The C4–C5 π bond order in CH₂CHCHCHCHCHCHS from density matrices under an energy cap

C₇H₈S is the planar all-trans zigzag CH₂–CH–CH–CH–CH–CH–CH–S, numbered 1 to 8 in that order. Its chain bonds lie in the yz plane at ±30° to +y, with the even atoms towards +z, and all its angles are 120°. It has C1–C2 = 1.35, C2–C3 = 1.45, C3–C4 = 1.37, C4–C5 = 1.44, C5–C6 = 1.37, C6–C7 = 1.44, C7–S8 = 1.65 and C–H = 1.09 Å. Ĥ is the Coulomb Hamiltonian of 8 π electrons (58 more are frozen) in 8 orbitals: π₁² π₂² π₃² π₄² of Hartree–Fock (RHF) in cc-pVDZ, and the 4 virtual π combinations closest to the STO-3G space. Its rounded integrals define a finite-basis problem, not the continuum one. Energies are in mEh, with totals counted from E(RHF) = −667.215 Eh. The Fock levels are π₁ −494, π₂ −445 (21% on C2), π₃ −375 (27% on S8), π₄ −290 (23% on S8), π₅ 92 (22% each on C7 and S8), π₆ 210, π₇ 322 and π₈ 396 (23% on C4). Percentages are uncertified weights of orbitals on atoms and, below, of vectors in excitations i → a of the RHF determinant (only the largest are listed).

ψ is the lowest of 1764 ¹A′ states (in Cs), and A is the C4–C5 π bond order, ½(u†v + v†u) summed over spin, for their atomic p_x orbitals u and v. Operators are projected on these states. Atomic orbitals are the valence STO-3G functions, projected on the active orbitals and Löwdin-orthogonalized. Enclose ⟨A⟩ in ψ by semidefinite programs over the 1108 elements of the one- and two-electron density matrices, given the electron number N, the spin S and an upper bound U on the energy. Bounds are rounded outwards. Widths are taken from the printed bounds; other table entries, intermediate steps and diagnostics use unrounded values.

The one-electron matrix of A has the rounded eigenvalues −0.5, 0 (×6), 0.5. Filling the unrounded ones from either end with 4 pairs gives A₋ = −1 ≤ A ≤ A₊ = 1. Shell by shell, RHF gives 2×0.2169 (π₁) − 2×0.0331 (π₂) + 2×0.1168 (π₃) − 2×0.1084 (π₄) ≈ 0.384. Every state has ⟨O†O⟩ ≥ 0 for O ~ aa (D), a†a† (Q) and a†a (G), and ⟨O†O + OO†⟩ ≥ 0 for aaa (T1). For O ~ a†a that keep its spin and spatial symmetry, the eigenstate ψ also obeys 28 Brillouin equations ⟨[Ĥ, O]⟩ = 0 (B) and, being the lowest, stability, ⟨[O†, [Ĥ, O]]⟩ ≥ 0 (St). So ⟨A⟩ lies between the extremes of A over all density matrices that pass these tests and have ⟨Ĥ⟩ ≤ U; no gap is needed. With U = −95.85, from full CI, verified dual solutions give these intervals, whose widths are in units of 0.0212, the distance from RHF's 0.3844 to the uncertified true 0.3632:
conditions | largest block | seconds | energy ≥ | ⟨A⟩ | width
D and occupations ≤ 2 | 36 | 2.9 | −2398 | [A₋, A₊] | 94
DQ | 36 | 4.2 | −1221 | [−0.98, A₊] | 93
DQG | 64 | 12 | −104.7 | [0.23, 0.54] | 15
DQG + B | 64 | 11 | −104.7 | [0.29, 0.48] | 9.0
DQG + T1 | 168 | 36 | −98.0 | [0.29, 0.45] | 7.5
DQG + T1 + B | 168 | 38 | −98.0 | [0.330, 0.411] | 3.8

B removes 39% of the DQG width. It cannot raise the energy bound, since the relaxed set is closed under orbital rotations. T1 takes the distance from that bound to U from 8.85 to 2.15, for which a square-root law predicts a width of 0.31×√(2.15/8.85) ≈ 0.15; it is 0.16. Keeping occupations between 0 and 2, DQG + B gives [0.27, 0.52] without D, [0.28, 0.50] without Q and [−0.94, 1.00] without G.

On states of this N and S, with the squares O†O sorted by O's spin, the DQG certificates read, with rounded multipliers, A − 0.23 ⪰ 0.00871(U − Ĥ) + squares, whose mean in ψ includes 40% from singlet G, 24% from triplet G and 18% from singlet D; and 0.54 − A ⪰ 0.00850(U − Ĥ) + squares, whose mean in ψ includes 27% from singlet G, 20% from triplet G and 19% from singlet D. DQG's extreme one-electron density matrices (uncertified) differ most in:
element | of A | at the minimum | in ψ | at the maximum
π₃–π₅ | 0.112 | −0.043 | 0.020 | 0.151
π₄–π₆ | 0.096 | −0.079 | −0.023 | 0.106
π₁–π₅ | 0.151 | −0.092 | −0.002 | 0.079
π₄–π₈ | 0.153 | −0.082 | 0.002 | 0.083
The minimum has |⟨[Ĥ, O]⟩| = 70 for the rotation of π₄ into π₈, and a violated doublet T1 condition, led by a(π₁) a(π₆) a(π₅). The maximum has |⟨[Ĥ, O]⟩| = 58 for the rotation of π₄ into π₈, and a violated doublet T1 condition, led by a(π₄) a(π₄) a(π₆).

Looser caps give these intervals, beside the extremes over genuine states under the same cap:
cap U | all ¹A′ states (uncertified) | DQG | DQG + B | DQG + B + St
none | – | [A₋, A₊] | [A₋, A₊] | [−0.10, 0.92]
0 (RHF) | [−0.13, 0.83] | [−0.15, 0.86] | [0.06, 0.75] | [0.10, 0.75]
−86.8 (CISD) | [0.21, 0.52] | [0.16, 0.61] | [0.25, 0.52] | [0.25, 0.52]
−95.85 (full CI) | [0.3596, 0.3667] | [0.23, 0.54] | [0.29, 0.48] | [0.29, 0.48]

Under the RHF cap, DQG + B gives a narrower interval than perfect knowledge of which density matrices belong to states would. With no cap, B and St leave 51% of DQG's interval, and B alone 100%.